The curvature of the energy in N for atoms coupled to cavities on a graph of six sites and ten bonds

The bonds ⟨ij⟩ are 1–2, 1–3, 1–4, 2–5, 2–6, 3–4, 3–5, 3–6, 4–5, 4–6. N bosonic excitations hop by −Σ t(bᵢ†bⱼ + bⱼ†bᵢ). On sites 1, 2, 5 and 6 a two-level atom holds at most one, at energy δ, and elsewhere a cavity holds any number, at energy 0. With E(N) the lowest eigenvalue, is G = E(N + 1) + E(N − 1) − 2E(N) positive?
  (a) N = 2; t = 2 on 1–2, 2–5, 2–6, 3–4 and 3 elsewhere; δ = 0
  (b) N = 2; t = 1; δ = 4

Bounds are rounded outwards (lower ones down, upper ones up). Percentages come from the rounded numbers as printed.

(a) Take N = 1. Use the symmetric wavefunction ψ of the N positions, labelled by the sites' occupations. A hop from a site with n bosons then carries a factor n. No off-diagonal element is positive, so by Perron–Frobenius some ground state is nonnegative and has every symmetry. Up to the site permutations (1 5 6), (1 5) and (3 4), the amplitudes (with their weights) are ψ₁ on 100000 (3), ψ₂ on 010000 (1), ψ₃ on 001000 (2). The weight w counts the configurations that share an amplitude, times N!/Π nᵢ!. H is symmetric for the squared norm Σ wψ², and ⟨H⟩ = Σ wψ(Hψ)/Σ wψ². On the amplitudes, H acts as
  (Hψ)₁ = −2ψ₂ − 6ψ₃
  (Hψ)₂ = −6ψ₁
  (Hψ)₃ = −9ψ₁ − 2ψ₃
For any positive ψ, the lowest level is a weighted average of the entry-by-entry ratios Hψ/ψ, as the overlap of ψ with that nonnegative ground state shows. So the least ratio is a lower bound (Barta), while ⟨H⟩ is an upper bound. ψ = (25, 17, 32) gives Hψ = (−226, −150, −289), with ratios of about −9.04, −8.82, −9.03. The least gives E(1) ≥ −9.04, and ⟨H⟩ = (−16950 − 2550 − 18496)/(1875 + 289 + 2048) = −9499/1053 ≤ −9.0208.

Take N = 2. The amplitudes (with their weights) are ψ₁ on 110000 (6), ψ₂ on 101000 (12), ψ₃ on 100010 (6), ψ₄ on 011000 (4), ψ₅ on 002000 (2), ψ₆ on 001100 (2). Now
  (Hψ)₁ = −4ψ₃ − 6ψ₄
  (Hψ)₂ = −2ψ₂ − 6ψ₃ − 2ψ₄ − 3ψ₅ − 3ψ₆
  (Hψ)₃ = −4ψ₁ − 12ψ₂
  (Hψ)₄ = −9ψ₁ − 6ψ₂ − 2ψ₄
  (Hψ)₅ = −18ψ₂ − 4ψ₆
  (Hψ)₆ = −18ψ₂ − 4ψ₅
ψ = (8, 17, 14, 12, 24, 24) gives Hψ = (−128, −286, −236, −198, −402, −402), with ratios of about −16, −16.82, −16.86, −16.5, −16.75, −16.75. The least gives E(2) ≥ −118/7 ≥ −16.8572, and ⟨H⟩ = (−6144 − 58344 − 19824 − 9504 − 19296 − 19296)/(384 + 3468 + 1176 + 576 + 1152 + 1152) ≤ −16.7435.

Take N = 3. The amplitudes (with their weights) are ψ₁ on 111000 (36), ψ₂ on 110010 (18), ψ₃ on 102000 (18), ψ₄ on 101100 (18), ψ₅ on 101010 (36), ψ₆ on 100011 (6), ψ₇ on 012000 (6), ψ₈ on 011100 (6), ψ₉ on 003000 (2), ψ₁₀ on 002100 (6). Now
  (Hψ)₁ = −2ψ₁ − 6ψ₂ − 4ψ₅ − 3ψ₇ − 3ψ₈
  (Hψ)₂ = −12ψ₁ − 2ψ₆
  (Hψ)₃ = −4ψ₄ − 12ψ₅ − 2ψ₇ − 3ψ₉ − 3ψ₁₀
  (Hψ)₄ = −4ψ₃ − 12ψ₅ − 2ψ₈ − 6ψ₁₀
  (Hψ)₅ = −4ψ₁ − 6ψ₃ − 6ψ₄ − 2ψ₅ − 3ψ₆
  (Hψ)₆ = −6ψ₂ − 18ψ₅
  (Hψ)₇ = −18ψ₁ − 6ψ₃ − 4ψ₈
  (Hψ)₈ = −18ψ₁ − 6ψ₄ − 4ψ₇
  (Hψ)₉ = −27ψ₃ − 6ψ₁₀
  (Hψ)₁₀ = −9ψ₃ − 18ψ₄ − 2ψ₉ − 4ψ₁₀
ψ = (9, 6, 22, 22, 16, 14, 15, 15, 34, 34) gives Hψ = (−208, −136, −514, −514, −374, −324, −354, −354, −798, −798), with ratios of about −23.11, −22.67, −23.36, −23.36, −23.375, −23.14, −23.6, −23.6, −23.47, −23.47. The least gives E(3) ≥ −118/5 = −23.6, and ⟨H⟩ = (−67392 − 14688 − 203544 − 203544 − 215424 − 27216 − 31860 − 31860 − 54264 − 162792)/(2916 + 648 + 8712 + 8712 + 9216 + 1176 + 1350 + 1350 + 2312 + 6936) ≤ −23.3701.

Hence G ≥ −23.6 − 9.04 − 2·(−16.7435) = 0.847 and G ≤ −23.3701 − 9.0208 − 2·(−16.8572) = 1.3235, a range of 43% of the uncertified numerical value 1.101. So G > 0, and at any chemical potential μ strictly between −7.7035 and −6.8565, E − μN is lower at N = 2 than at 1 or 3.

(b) Take N = 1. Up to the site permutations (1 5 6), (1 5) and (3 4), the amplitudes (with their weights) are ψ₁ on 100000 (3), ψ₂ on 010000 (1), ψ₃ on 001000 (2). Now
  (Hψ)₁ = 4ψ₁ − ψ₂ − 2ψ₃
  (Hψ)₂ = −3ψ₁ + 4ψ₂
  (Hψ)₃ = −3ψ₁ − ψ₃
ψ = (14, 7, 39) gives Hψ = (−29, −14, −81), with ratios of about −2.07, −2, −2.08. The least gives E(1) ≥ −27/13 ≥ −2.0770, and ⟨H⟩ = (−1218 − 98 − 6318)/(588 + 49 + 3042) = −7634/3679 ≤ −2.0750.

Take N = 2. The amplitudes (with their weights) are ψ₁ on 110000 (6), ψ₂ on 101000 (12), ψ₃ on 100010 (6), ψ₄ on 011000 (4), ψ₅ on 002000 (2), ψ₆ on 001100 (2). Now
  (Hψ)₁ = 8ψ₁ − 2ψ₃ − 2ψ₄
  (Hψ)₂ = 3ψ₂ − 2ψ₃ − ψ₄ − ψ₅ − ψ₆
  (Hψ)₃ = −2ψ₁ − 4ψ₂ + 8ψ₃
  (Hψ)₄ = −3ψ₁ − 3ψ₂ + 3ψ₄
  (Hψ)₅ = −6ψ₂ − 2ψ₆
  (Hψ)₆ = −6ψ₂ − 2ψ₅
ψ = (2, 11, 4, 6, 32, 32) gives Hψ = (−4, −45, −16, −21, −130, −130), with ratios of about −2, −4.09, −4, −3.5, −4.06, −4.06. The least gives E(2) ≥ −45/11 ≥ −4.0910, and ⟨H⟩ = (−48 − 5940 − 384 − 504 − 8320 − 8320)/(24 + 1452 + 96 + 144 + 2048 + 2048) = −5879/1453 ≤ −4.0461.

Take N = 3. The amplitudes (with their weights) are ψ₁ on 111000 (36), ψ₂ on 110010 (18), ψ₃ on 102000 (18), ψ₄ on 101100 (18), ψ₅ on 101010 (36), ψ₆ on 100011 (6), ψ₇ on 012000 (6), ψ₈ on 011100 (6), ψ₉ on 003000 (2), ψ₁₀ on 002100 (6). Now
  (Hψ)₁ = 7ψ₁ − 2ψ₂ − 2ψ₅ − ψ₇ − ψ₈
  (Hψ)₂ = −4ψ₁ + 12ψ₂ − ψ₆
  (Hψ)₃ = 4ψ₃ − 2ψ₄ − 4ψ₅ − ψ₇ − ψ₉ − ψ₁₀
  (Hψ)₄ = −2ψ₃ + 4ψ₄ − 4ψ₅ − ψ₈ − 2ψ₁₀
  (Hψ)₅ = −2ψ₁ − 2ψ₃ − 2ψ₄ + 7ψ₅ − ψ₆
  (Hψ)₆ = −3ψ₂ − 6ψ₅ + 12ψ₆
  (Hψ)₇ = −6ψ₁ − 3ψ₃ + 4ψ₇ − 2ψ₈
  (Hψ)₈ = −6ψ₁ − 3ψ₄ − 2ψ₇ + 4ψ₈
  (Hψ)₉ = −9ψ₃ − 3ψ₁₀
  (Hψ)₁₀ = −3ψ₃ − 6ψ₄ − ψ₉ − 2ψ₁₀
ψ = (2, 1, 11, 11, 4, 2, 6, 6, 33, 33) gives Hψ = (−8, 2, −66, −66, −22, −3, −33, −33, −198, −198), with ratios −4, 2, −6, −6, −5.5, −1.5, −5.5, −5.5, −6, −6. The least gives E(3) ≥ −6, and ⟨H⟩ = (−576 + 36 − 13068 − 13068 − 3168 − 36 − 1188 − 1188 − 13068 − 39204)/(144 + 18 + 2178 + 2178 + 576 + 24 + 216 + 216 + 2178 + 6534) ≤ −5.9267.

Hence G ≥ −6 − 2.077 − 2·(−4.0461) = 0.0152 and G ≤ −5.9267 − 2.075 − 2·(−4.091) = 0.1803, a range of 207% of the numerical value 0.0799. So G > 0, and at any chemical potential μ strictly between −1.9691 and −1.9539, E − μN is lower at N = 2 than at 1 or 3.